Cutting a C₁₇H₁₃ radical with three hexagons into fragments: lower bounds in the Hubbard model

The molecule is C₁₇H₁₃, with the SMILES [CH2]C(=C)c1ccc2cc3ccccc3cc2c1. Its 17 carbons, numbered in that order, have one π orbital each, and the 19 bonds are 1–2–3, 4–5–…–17, 2–4, 4–17, 7–16 and 9–14. The Hamiltonian is H = −t Σ hᵢⱼ + U Σ nᵢ↑nᵢ↓, where hᵢⱼ = Σσ (c†ᵢσ cⱼσ + h.c.) hops along a bond. Here t = 1 and U = 3, so energies are in units of t.

We bound E₀, the lowest energy of this finite lattice model with 17 π electrons, using interacting pieces of at most six atoms.

Bounds are rounded outwards (lower ones down, upper ones up), unless marked “about”. Gaps and percentages come from the printed numbers.

From above, the best determinant found gives −11.023 and a matrix-product state of bond dimension 200 gives E₀ ≤ −12.713, with a hopping energy of −19.9. For a lower bound, put xᵢ = nᵢ − 1 and qᵢ = xᵢ²/2. Since Σxᵢ = 0, the on-site terms equal 3Σqᵢ. If H is cut into pieces, E₀ is at least the sum of their lowest eigenvalues, each taken over all electron numbers N and spins S (Anderson's bound).

Start with the stars (an atom and its neighbours). A piece that lies inside a larger one is dropped. Each term is shared equally among those of the 15 pieces that contain it. Like pieces share a row.

piece | how many | N, S | energy ≥
−(h₁₂ + h₂₃) − (1/2)h₂₄ + 3(q₁ + q₃) + (3/2)q₂ + (3/4)q₄ | 1 | 4, 1 | −1.8783
−(1/2)(h₂₄ + h₄₅ + h₄,₁₇) + (3/2)q₂ + (3/4)q₄ + q₅ + q₁₇ | 1 | 4, 1 | −1.1777
−(1/2)(h₄₅ + h₅₆) + (3/4)q₄ + q₅ + q₆ | 4 | 3, 1/2 | −0.9389
−(1/2)(h₄,₁₇ + h₁₆,₁₇) + (3/4)(q₄ + q₁₆) + q₁₇ | 3 | 3, 1/2 | −0.9672
−(1/2)(h₆₇ + h₇₈ + h₇,₁₆) + q₆ + q₈ + (3/4)(q₇ + q₁₆) | 4 | 4, 1 | −1.2426
−(1/2)(h₁₀,₁₁ + h₁₁,₁₂) + q₁₀ + q₁₁ + q₁₂ | 2 | 3, 1/2 | −0.9101

So E₀ ≥ −1.8783 − 1.1777 − 4×0.9389 − 3×0.9672 − 4×1.2426 − 2×0.9101 = −16.5038. The pieces' ground states disagree: ⟨h₆₇⟩ is 1.07 in {6, 7, 8, 16} but 1.37 in {5, 6, 7} (the symmetry-averaged trial state has 0.93), and ⟨q₄⟩ is 0.047 in {1, 2, 3, 4} but 0.191 in {2, 4, 5, 17} (the trial state has 0.159). Moving a little of a term to the piece where it contributes the higher energy raises the sum.

The next table tunes the shares, then adds a free-electron piece that spans the whole graph (its minimum is −Σ|one-electron levels|), and then lets overlapping pieces trade terms Sᵢ·Sⱼ, xᵢxⱼ and longer hops that cancel in the sum. A linking piece is a bond that those rings miss, with its neighbours if that makes at most six.

pieces | how many | atoms in each | equal | tuned | free piece | trades | gap/hopping energy | seconds
bonds | 19 | 2 | −27.41 | −27.34 | −19.61 | −19.61 | 35% | 5.4
stars | 15 | 3–4 | −16.51 | −14.73 | −14.73 | −14.67 | 9.8% | 8.6
connected triples | 27 | 3 | −18.46 | −17.17 | −16.40 | −16.35 | 18% | 11
hexagons with linking pieces | 4 | 6 | −15.25 | −14.99 | −14.75 | −14.56 | 9.3% | 17
connected sets of four | 42 | 4 | −18.39 | −14.59 | −14.59 | −14.07 | 6.8% | 56
bonds with all their neighbours | 17 | 4–6 | −16.37 | −14.25 | −14.25 | −13.60 | 4.5% | 60

For the bonds with all their neighbours, the three steps remove 58%, 0% and 18% of the equal shares' gap. The connected sets of four end above the hexagons with linking pieces, although the latter have up to six atoms. Without the free piece, the tuned bonds do worse than simply dropping U, which gives about −22.51.

Here is a whole certificate on the hexagons with linking pieces, with the shares from the column “trades” rounded. A piece's slack is its mean in the trial state less its bound.

piece | copies | N, S | energy ≥ | slack
−(h₁₂ + h₂₃ + h₂₄) − 0.4(h₄₅ + h₄,₁₇) + 3(q₁ + q₂ + q₃) + 2.7q₄ + 0.3(q₅ + q₁₇) + 0.3(x₄x₅ + x₄x₁₇) + 0.1x₅x₁₇ + 0.3S₄·S₅ + 0.2S₄·S₁₇ + 0.6S₅·S₁₇ | 1 | 6, 1 | −2.610 | 0.145
−0.6(h₄₅ + h₄,₁₇) − 0.1(h₄₇ + h₅,₁₆) − h₅₆ − 0.7(h₆₇ + h₁₆,₁₇) − 0.3h₇,₁₆ + 0.3q₄ + 2.7(q₅ + q₁₇) + 3q₆ + 1.5q₇ + 1.8q₁₆ − 0.3(x₄x₅ + x₄x₁₇) − 0.1x₅x₁₇ + 0.2x₇x₁₆ − 0.3S₄·S₅ − 0.2S₄·S₁₇ − 0.6S₅·S₁₇ + 0.1S₇·S₁₆ | 1 | 6, 0 | −2.689 | 0.432
−0.7(h₇₈ + h₈₉ + h₁₄,₁₅) − 0.1(h₇,₁₄ + h₉,₁₆) − 0.3(h₇,₁₆ + h₉,₁₄) + 0.1h₈,₁₅ − 0.6h₁₅,₁₆ + 1.5(q₇ + q₁₄) + 3(q₈ + q₁₅) + 1.4q₉ + 1.2q₁₆ − 0.2x₇x₁₆ − 0.1x₉x₁₄ − 0.1(S₇·S₁₆ + S₉·S₁₄) | 1 | 6, 0 | −2.138 | 0.516
−0.7(h₉,₁₀ + h₁₃,₁₄) − 0.1(h₉,₁₂ + h₁₁,₁₄) − 0.3h₉,₁₄ − (h₁₀,₁₁ + h₁₁,₁₂ + h₁₂,₁₃) + 1.6q₉ + 3(q₁₀ + q₁₁ + q₁₂ + q₁₃) + 1.5q₁₄ + 0.1x₉x₁₄ + 0.1S₉·S₁₄ | 1 | 6, 0 | −3.292 | 0.349
0.1(h₄₇ + h₅,₁₆ + h₇,₁₄ + h₉,₁₂ + h₉,₁₆ + h₁₁,₁₄) − 0.3(h₆₇ + h₇₈ + h₈₉ + h₉,₁₀ + h₁₃,₁₄ + h₁₄,₁₅ + h₁₆,₁₇) − 0.4(h₇,₁₆ + h₉,₁₄ + h₁₅,₁₆) − 0.1h₈,₁₅ | 1 | free | −3.977 | 0.551

So E₀ ≥ −2.610 − 2.689 − 2.138 − 3.292 − 3.977 = −14.706. The slacks add up to 1.993, which is this certificate's gap, and 28% of that lies in the free piece. The best entry in the table of all the cuts gives −13.60 ≤ E₀ ≤ −12.713.